Sharing out the kinetic energy in LiH₅⁷⁺ as a centred pentagon

Nucleus 1 (charge 3) is at (0,0,0); nuclei 2–6 (charge 1) are at height z = 0, 1 from the z axis, at azimuths 0°, 72°, …, 288°. They are held fixed. An electron in ℝ³, at distances r₁, …, r₆ from them, has H = −½Δ − 3/r₁ − 1/r₂ − … − 1/r₆ in atomic units. How well do fragments of fewer than 6 nuclei bound its ground energy E from below?

Bounds are rounded outwards (lower ones down, upper ones up). Gaps, and the percentages of them closed, come from the printed bounds.

The point group D₅h makes the sites within {2–6} equivalent. The distances are
site | to 1 | to 2 | to 3 | to 4 | to 5 | to 6
1 | 0 | 1 | 1 | 1 | 1 | 1
2 | 1 | 0 | 1.18 | 1.90 | 1.90 | 1.18

If H is an average of Hamiltonians with charges on fewer sites, E is at least the average of their ground energies, since H's ground state is a trial state for each of these fragments. If each fragment's weight is shared among its images under D₅h, it's enough to match the total charges 3 on {1} and 5 on {2–6}. Single atoms do best with charge 8 each and the weights 3/8 and 5/8, which gives E ≥ −32. For more sites, a search with linear programs picks weights, and charges in steps of 0.5. Pairs are certified in spheroidal coordinates, larger fragments by Birman–Schwinger.

With nearest-neighbour pairs:
−½Δ − 3/r₁ − 5/r₂ (sites 1 apart) ≥ −15.55, weight 1
Its images average to H, so E ≥ −15.55.

With all pairs:
−½Δ − 4/r₁ − 4/r₂ (sites 1 apart) ≥ −12.74, weight 3/4
−½Δ − 4/r₂ − 4/r₄ (sites 1.90 apart) ≥ −10.16, weight 1/4
The charges add up: (3/4)(4) = 3 on {1}; (3/4)(4) + (1/4)(8) = 5 on {2–6}. So E ≥ −(3/4)(12.74) − (1/4)(10.16) ≥ −12.10.

With triples:
−½Δ − 3/r₁ − 2.5/r₂ − 2.5/r₄ (sites 1, 1, 1.90 apart) ≥ −9.68, weight 1
Its images average to H, so E ≥ −9.68.

With quadruples:
−½Δ − 3/r₁ − 1.5/r₂ − 1.5/r₃ − 2/r₅ (sites 1, 1, 1, 1.18, 1.90, 1.90 apart) ≥ −9.55, weight 1
Its images average to H, so E ≥ −9.55.

All 6 nuclei together, with 20 Sturmian shells each, give −9.491 ≤ E ≤ −9.479 in 3.4 s. Gaps are measured from −9.479.
fragments | site sets tried | lower | gap/(−E) | previous gap closed | added time
atoms | 2 | −32 | 238% | – | –
nearest-neighbour pairs | 1 | −15.55 | 64% | 73% | 0.2 s
all pairs | 3 | −12.10 | 28% | 57% | 0.2 s
triples | 4 | −9.68 | 2.1% | 92% | 14 s
quadruples | 3 | −9.55 | 0.75% | 65% | 7.5 s
About 24% of the last gap is slack in the fragments' own floors, judging by uncertified energies.

By weight, the chosen pairs are 1.23 apart, against 1.36 over all 15 pairs. Searching again without one pair and its equivalents takes −12.10 to −16.45 for {1,2} and −12.53 for {2,4}. The pair bound lets each fragment choose its own state, with these uncertified moments:
state | ⟨−½Δ⟩ | ⟨1/r⟩ at 1 | ⟨1/r⟩ at 2–6
{1,2}, charges 4, 4 | 7.01 | 2.47 | 2.47
{2,4}, charges 4, 4 | 7.73 | – | 2.24
all 6 | 4.6 | 3.04 | 1.00
On average they pay 7.19 of kinetic energy for 19.3 of attraction, where the real state pays 4.6 for 14.1.

The nuclei repel by at least 21.88, so the −15.55 from nearest-neighbour pairs, unlike the atoms' bound, puts this geometry above −4.5, the energy of Li²⁺ and 5 distant bare nuclei.